Quantum bond vibrations in the cation of o-xylylene, C₈H₈⁺

In a Su–Schrieffer–Heeger model without Coulomb terms, 7 π electrons in all, each of spin ½, move on 8 carbon atoms, bonded along 1–2–3–4, 2–8–7–6–5–3. The one-electron matrix h has −t on each of the 8 bonds, and each t is the coordinate of its own untruncated oscillator, with the potential (t − 1)²/κ and the quantum ω. In units of an unstrained bond's hopping, κ = 1 and ω = 0.05. Enclose the ground energy E, counted from the free oscillators' zero-point energy.

Bounds are rounded outwards (lower ones down, upper ones up), and both terms of a bond's energy are rounded so as to lower it. The tables' gaps come from the printed numbers.

At t = 1, det(x + h) = (x⁴ + 2x³ − 2x² − 3x + 1)(x⁴ − 2x³ − 2x² + 3x + 1). The occupied Hückel levels are −2.194, −1.295, −1.194, −0.295, the last singly, which before rounding give −9.659. A Lewis structure that doubles 1–2, 3–4, 5–6, at t = 2, gives E ≤ −3·3 = −9.

At any geometry the electrons' energy is at least −tr|X| − μ, with X = h − μ, and tr|X| ≤ tr(A + XA⁻¹X)/2 for every matrix A > 0. That is quadratic in the t's, so H lies above a set of softened harmonic oscillators. For μ = 0 and a diagonal A, each atom adds −A/2. A bond gains −ct², with c the mean of 1/A on its two atoms, and its ground energy is −c/(1 − κc) + (ω/2)(√(1 − κc) − 1).
A = 2.4, as in McClelland's bound, gives E ≥ −8·1.2 − 8(0.7143 + 0.006) = −15.3624. Better, take A = 1.8 on the two atoms with one bond, 2.4 on the four atoms with two bonds and 2.9 on the two atoms with three bonds:
two bonds of type 1–3: c = 235/522, 1 − κc = 287/522, energy −0.8189 − 0.0065
three bonds of type 2–2: c = 5/12, 1 − κc = 7/12, energy −0.7143 − 0.006
two bonds of type 2–3: c = 265/696, 1 − κc = 431/696, energy −0.6149 − 0.0054
one bond of type 3–3: c = 10/29, 1 − κc = 19/29, energy −0.5264 − 0.0048
So E ≥ −(2·1.8 + 4·2.4 + 2·2.9)/2 − 2·0.8254 − 3·0.7203 − 2·0.6203 − 1·0.5312 = −15.0835.

From above, relaxing the bonds to t = 1 + κp, with p the bond order, moves the levels to −3.43, −2.11, −2.01, −0.61, at an elastic cost of 3.050. From the unrounded levels, that determinant gives E ≤ −12.680, and mixing in states with one phonon and one electron–hole pair gives E ≤ −12.698 (20 ms). The tables give upper minus lower bound relative to the upper bound's gain over Hückel, here 3.039. The choice A = |X|, with μ at the Fermi level, makes the inequality exact at one geometry, but here μ lies on the half-filled level, so |X| is singular. The first two rows are worked above, and the last bound is a separate certificate with a full matrix A.
A | E ≥ | gap
a number | −15.3624 | 88%
by number of bonds | −15.0835 | 78%
optimized (0.3 s) | −12.986 | 9.5%

The optimized A leaves frequencies of 0.05, 0.24, 0.35, 0.54, 0.68, 0.74, 0.74, 0.78 times ω. Against the determinant it loses 0.306, 68% of that in the potential's minimum and 32% in zero-point energy, while the phonon admixture gains 0.018. Uncertified:
bonds | relaxed t | mean t in the lower bound
1–2, 3–4 | 1.74 | 1.73
2–3 | 1.36 | 1.36
2–8, 3–5 | 1.49 | 1.49
5–6, 7–8 | 1.71 | 1.70
6–7 | 1.56 | 1.57

one change | range of relaxed t | E ≥, optimized A | E ≤ | gap
ω = 0.03 | as above | −12.947 | −12.691 | 8.4%
ω = 0.3 | as above | −13.425 | −12.777 | 21%
ω = 0.5 | as above | −13.726 | −12.830 | 28%
ω = 1 | as above | −14.392 | −12.936 | 44%
κ = 0.1 | 1.04 to 1.07 | −10.013 | −9.961 | 17%
κ = 0.2 | 1.08 to 1.14 | −10.342 | −10.263 | 13%
κ = 0.3 | 1.12 to 1.21 | −10.670 | −10.566 | 11%
κ = 1.2 | 1.42 to 1.90 | −13.662 | −13.311 | 9.6%
κ = 1.5 | 1.51 to 2.15 | −14.691 | −14.234 | 10%